The second heavy-hole miniband of a GaAs/AlGaAs superlattice with ten layers in 34.7 nm

At zero in-plane momentum, a heavy hole's envelope u(z) has H = −(d/dz) p (d/dz) + V, with p = (38.1/m) meV nm² for a relative mass m. These model layers repeat without end:

layer | material | d (nm) | V (meV) | m
1 | Al0.2Ga0.8As | 1.2 | 100 | 0.37
2 | GaAs | 5 | 0 | 0.35
3 | Al0.2Ga0.8As | 0.8 | 100 | 0.37
4 | GaAs | 7 | 0 | 0.35
5 | Al0.2Ga0.8As | 1 | 100 | 0.37
6 | GaAs | 5 | 0 | 0.35
7 | Al0.2Ga0.8As | 1.5 | 100 | 0.37
8 | GaAs | 5 | 0 | 0.35
9 | Al0.2Ga0.8As | 1.2 | 100 | 0.37
10 | GaAs | 7 | 0 | 0.35

Enclose miniband 2 for all Bloch vectors, in meV.

All bounds are rounded outwards (lower ones down, upper ones up). Widths, gaps and percentages come from the printed bounds.

A free (Neumann) cut lets u jump, so it can only lower the levels. A hard (Dirichlet) one forces u = 0, and can only raise them. Neither leaves any dependence on the Bloch vector. Cutting all ten interfaces leaves boxes with levels V + p(jπ/d)², from j = 0 if free and j = 1 if hard. Here p ≈ 102.97, 108.9, 102.97, 108.9, 102.97, 108.9, 102.97, 108.9, 102.97, 108.9 and pπ²/d² ≈ 706, 43.0, 1588, 21.9, 1016, 43.0, 452, 43.0, 706, 21.9. Rounded outwards, the free levels start 0, 0, 0 and the hard ones 22, 22, 43.

Cutting through the middles of layers 1, 3, 5, 7 and 9 leaves five wells.

between layers | lowest free levels ≥ | lowest hard levels ≤
1 and 3 | 12.12 | 30.13
3 and 5 | 7.69, 35.29 | 17.26, 69.02
5 and 7 | 13.72 | 28.27
7 and 9 | 14.43 | 27.55
9 and 1 | 9.00, 37.94 | 16.22, 64.87

Sorted, these put miniband 2 in [9.00, 17.26] and miniband 3 above 12.12, which doesn't separate them.

Each level is certified by a count. A layer's solution with end values u and w gives ⟨H − E⟩ = a(u² + w²) − 2buw, where q = √(|E − V|/p), a = pq cot qd and b = pq/sin qd (hyperbolic if E < V). Adding these forms gives an exact Schur complement, a cyclic matrix in which neighbouring interfaces couple by −b (the last by +b if u is antiperiodic). So the levels below E number Σ ⌊qd/π⌋, over layers with E > V, plus that matrix's negative pivots (Wittrick–Williams).

By Floquet theory the bottom of miniband 2 is the second antiperiodic level. At E = 11.25, with p and q unrounded in the later columns:

layer | E − V | q | qd | a | b
1 | −88.75 | 0.9284 | 1.114 | 118.682 | 70.333
2 | 11.25 | 0.3215 | 1.607 | −1.281 | 35.018
3 | −88.75 | 0.9284 | 0.743 | 151.556 | 117.602
4 | 11.25 | 0.3215 | 2.250 | −28.272 | 44.988
5 | −88.75 | 0.9284 | 0.928 | 130.985 | 89.544
6 | 11.25 | 0.3215 | 1.607 | −1.281 | 35.018
7 | −88.75 | 0.9284 | 1.393 | 108.174 | 50.625
8 | 11.25 | 0.3215 | 1.607 | −1.281 | 35.018
9 | −88.75 | 0.9284 | 1.114 | 118.682 | 70.333
10 | 11.25 | 0.3215 | 2.250 | −28.272 | 44.988

From the interface before layer 1, the diagonal is 90.410, 117.401, 150.275, 123.284, 102.713, 129.704, 106.893, 106.893, 117.401, 90.410 and the corner entry 44.988. These rounded entries have pivots 90.4, 62.7, 131, 17.5, −13.1, 743, 105, 82.5, 103, 0.18, of the same signs as the exact ones, so the count is 0 + 1 = 1 and the bottom is above 11.25.

The top of miniband 2 is the second periodic level. At E = 11.51:

layer | E − V | q | qd | a | b
1 | −88.49 | 0.9270 | 1.112 | 118.593 | 70.372
2 | 11.51 | 0.3252 | 1.626 | −1.951 | 35.451
3 | −88.49 | 0.9270 | 0.742 | 151.491 | 117.633
4 | 11.51 | 0.3252 | 2.276 | −30.142 | 46.492
5 | −88.49 | 0.9270 | 0.927 | 130.907 | 89.580
6 | 11.51 | 0.3252 | 1.626 | −1.951 | 35.451
7 | −88.49 | 0.9270 | 1.391 | 108.071 | 50.668
8 | 11.51 | 0.3252 | 1.626 | −1.951 | 35.451
9 | −88.49 | 0.9270 | 1.112 | 118.593 | 70.372
10 | 11.51 | 0.3252 | 2.276 | −30.142 | 46.492

From the interface before layer 1, the diagonal is 88.451, 116.642, 149.540, 121.349, 100.765, 128.956, 106.120, 106.120, 116.642, 88.451 and the corner entry −46.492. These rounded entries have pivots 88.5, 60.7, 129, 13.9, −54.4, 276, 102, 80.8, 101, −0.27, of the same signs as the exact ones, so the count is 0 + 2 = 2 and the top is below 11.51.

Bisecting on the same count gives the levels for each choice of cut:

cut at | bottom ≥ | top ≤ | excess over the last row's width | time
every interface | 0 | 22 | 8771% | –
every barrier | 9.00 | 17.26 | 3231% | 0.3 s
middle of layer 1 only | 10.05 | 12.97 | 1077% | 94 ms on average
middle of layer 2 only | 10.654 | 11.570 | 269% | –
middle of layer 3 only | 10.66 | 12.84 | 779% | –
middle of layer 4 only | 10.41 | 16.80 | 2477% | –
middle of layer 5 only | 11.20 | 12.54 | 440% | –
middle of layer 6 only | 11.232 | 11.604 | 50% | –
middle of layer 7 only | 11.237 | 11.517 | 13% | –
middle of layer 8 only | 11.002 | 11.850 | 242% | –
middle of layer 9 only | 10.61 | 13.26 | 969% | –
middle of layer 10 only | 11.04 | 16.79 | 2219% | –
no cut | 11.255 | 11.503 | – | 85 ms

The free cut in layer 1 loses about 1.2 at the bottom. Adding γu² just after it and subtracting γu² just before it changes nothing in the uncut crystal, but makes the bound 10.850 at γ = −26, 11.255 at γ = −52 and 10.547 at γ = −100 meV nm. These γ are chosen from the uncut crystal's edge state, as about half, once and twice its p(du/dz)/u ≈ −52.4 there.

With no cut, the bottom is also at most 11.256 and the top at least 11.502, so the width lies in [0.246, 0.248]. Miniband 1 ends in [9.837, 9.838], so the gap below lies in [1.417, 1.419]. Miniband 3 starts in [16.821, 16.822], so the gap above lies in [5.318, 5.320].